The Jordan–Wigner solution of a cluster–Ising model on an open chain of six sites

Each site has a spin ½ with Pauli matrices X, Y, Z, and a string is a product of these. Enclose the lowest eigenvalue E₀ of
  (a) H = −X₁Z₂X₃ − 3X₂Z₃X₄ + X₃Z₄X₅ + X₄Z₅X₆ − 3Y₁Y₂ − Y₂Y₃ − 3Y₃Y₄ − Y₄Y₅ − Y₅Y₆
  (b) H = −X₁Z₂X₃ − 2X₂Z₃X₄ − 2X₃Z₄X₅ − X₄Z₅X₆ − Y₁Y₂ − Y₂Y₃ − Y₃Y₄ − Y₄Y₅ − Y₅Y₆
  (c) H = X₁Z₂X₃ + X₂Z₃X₄ + X₃Z₄X₅ + X₄Z₅X₆ − 2Y₁Y₂ − 3Y₂Y₃ + 2Y₃Y₄ − 3Y₄Y₅ − 2Y₅Y₆
  (d) H = 2X₁Z₂X₃ − 3X₂Z₃X₄ − 3X₃Z₄X₅ + 2X₄Z₅X₆ − Y₁Y₂ − 2Y₂Y₃ − Y₃Y₄ − 2Y₄Y₅ − Y₅Y₆

Bounds, including intermediate ones, are rounded outwards (lower ones down, upper ones up). Percentages come from the rounded numbers as printed.

(a) Let aⱼ = Z₁⋯Zⱼ₋₁Xⱼ and bⱼ = Z₁⋯Zⱼ₋₁Yⱼ, which all anticommute and square to 1. Then X₁Z₂X₃ = ia₃b₁, X₂Z₃X₄ = ia₄b₂, X₃Z₄X₅ = ia₅b₃, X₄Z₅X₆ = ia₆b₄, Y₁Y₂ = ia₁b₂, Y₂Y₃ = ia₂b₃, Y₃Y₄ = ia₃b₄, Y₄Y₅ = ia₄b₅, Y₅Y₆ = ia₅b₆. So H = Σ Mⱼₖ iaⱼbₖ. Rotating the a's and the b's separately makes M diagonal, so the levels are Σ ±ε over its singular values ε.

Here M = [[0, −3, 0, 0, 0, 0], [0, 0, −1, 0, 0, 0], [−1, 0, 0, −3, 0, 0], [0, −3, 0, 0, −1, 0], [0, 0, 1, 0, 0, −1], [0, 0, 0, 1, 0, 0]] and MMᵀ = [[9, 0, 0, 9, 0, 0], [0, 1, 0, 0, −1, 0], [0, 0, 10, 0, 0, −3], [9, 0, 0, 10, 0, 0], [0, −1, 0, 0, 2, 0], [0, 0, −3, 0, 0, 1]], with characteristic polynomial x⁶ − 33x⁵ + 310x⁴ − 805x³ + 582x² − 145x + 9 = (x² − 11x + 1)(x² − 3x + 1)(x² − 19x + 9). Its roots x = ε² give
  ε² = 11/2 − 3√13/2, so 0.302 < ε < 0.303
  ε² = 11/2 + 3√13/2, so 3.302 < ε < 3.303
  ε² = 3/2 − √5/2, so 0.618 < ε < 0.619
  ε² = 3/2 + √5/2, so 1.618 < ε < 1.619
  ε² = 19/2 − 5√13/2, so 0.697 < ε < 0.698
  ε² = 19/2 + 5√13/2, so 4.302 < ε < 4.303
The lowest level is at least −0.303 − 0.619 − 0.698 − 1.619 − 3.303 − 4.303 = −10.845 and at most −10.839.

So −10.845 ≤ E₀ ≤ −10.839, and the gap 2ε to the next level is at least 0.604. The term-by-term bound, −15, is 38% deeper than this lower bound.

(b) Here M = [[0, −1, 0, 0, 0, 0], [0, 0, −1, 0, 0, 0], [−1, 0, 0, −1, 0, 0], [0, −2, 0, 0, −1, 0], [0, 0, −2, 0, 0, −1], [0, 0, 0, −1, 0, 0]] and MMᵀ = [[1, 0, 0, 2, 0, 0], [0, 1, 0, 0, 2, 0], [0, 0, 2, 0, 0, 1], [2, 0, 0, 5, 0, 0], [0, 2, 0, 0, 5, 0], [0, 0, 1, 0, 0, 1]], with characteristic polynomial x⁶ − 15x⁵ + 75x⁴ − 138x³ + 75x² − 15x + 1 = (x² − 6x + 1)²(x² − 3x + 1). Its roots x = ε² give
  ε² = 3 − 2√2, so 0.414 < ε < 0.415, twice
  ε² = 3 + 2√2, so 2.414 < ε < 2.415, twice
  ε² = 3/2 − √5/2, so 0.618 < ε < 0.619
  ε² = 3/2 + √5/2, so 1.618 < ε < 1.619
The lowest level is at least −0.415 − 0.415 − 0.619 − 1.619 − 2.415 − 2.415 = −7.898 and at most −7.892.

So −7.898 ≤ E₀ ≤ −7.892, and the gap 2ε to the next level is at least 0.828. The term-by-term bound, −11, is 39% deeper than this lower bound.

(c) Here M = [[0, −2, 0, 0, 0, 0], [0, 0, −3, 0, 0, 0], [1, 0, 0, 2, 0, 0], [0, 1, 0, 0, −3, 0], [0, 0, 1, 0, 0, −2], [0, 0, 0, 1, 0, 0]] and MMᵀ = [[4, 0, 0, −2, 0, 0], [0, 9, 0, 0, −3, 0], [0, 0, 5, 0, 0, 2], [−2, 0, 0, 10, 0, 0], [0, −3, 0, 0, 5, 0], [0, 0, 2, 0, 0, 1]], with characteristic polynomial x⁶ − 34x⁵ + 437x⁴ − 2644x³ + 7612x² − 8784x + 1296 = (x² − 6x + 1)(x² − 14x + 36)². Its roots x = ε² give
  ε² = 3 − 2√2, so 0.414 < ε < 0.415
  ε² = 3 + 2√2, so 2.414 < ε < 2.415
  ε² = 7 − √13, so 1.842 < ε < 1.843, twice
  ε² = 7 + √13, so 3.256 < ε < 3.257, twice
The lowest level is at least −0.415 − 1.843 − 1.843 − 2.415 − 3.257 − 3.257 = −13.03 and at most −13.024.

So −13.030 ≤ E₀ ≤ −13.024, and the gap 2ε to the next level is at least 0.828. The term-by-term bound, −16, is 23% deeper than this lower bound.

(d) Here M = [[0, −1, 0, 0, 0, 0], [0, 0, −2, 0, 0, 0], [2, 0, 0, −1, 0, 0], [0, −3, 0, 0, −2, 0], [0, 0, −3, 0, 0, −1], [0, 0, 0, 2, 0, 0]] and MMᵀ = [[1, 0, 0, 3, 0, 0], [0, 4, 0, 0, 6, 0], [0, 0, 5, 0, 0, −2], [3, 0, 0, 13, 0, 0], [0, 6, 0, 0, 10, 0], [0, 0, −2, 0, 0, 4]], with characteristic polynomial x⁶ − 37x⁵ + 472x⁴ − 2396x³ + 4288x² − 1936x + 256 = (x² − 14x + 4)²(x² − 9x + 16). Its roots x = ε² give
  ε² = 7 − 3√5, so 0.54 < ε < 0.541, twice
  ε² = 7 + 3√5, so 3.702 < ε < 3.703, twice
  ε² = 9/2 − √17/2, so 1.561 < ε < 1.562
  ε² = 9/2 + √17/2, so 2.561 < ε < 2.562
The lowest level is at least −0.541 − 0.541 − 1.562 − 2.562 − 3.703 − 3.703 = −12.612 and at most −12.606.

So −12.612 ≤ E₀ ≤ −12.606, and the gap 2ε to the next level is at least 1.08. The term-by-term bound, −17, is 35% deeper than this lower bound.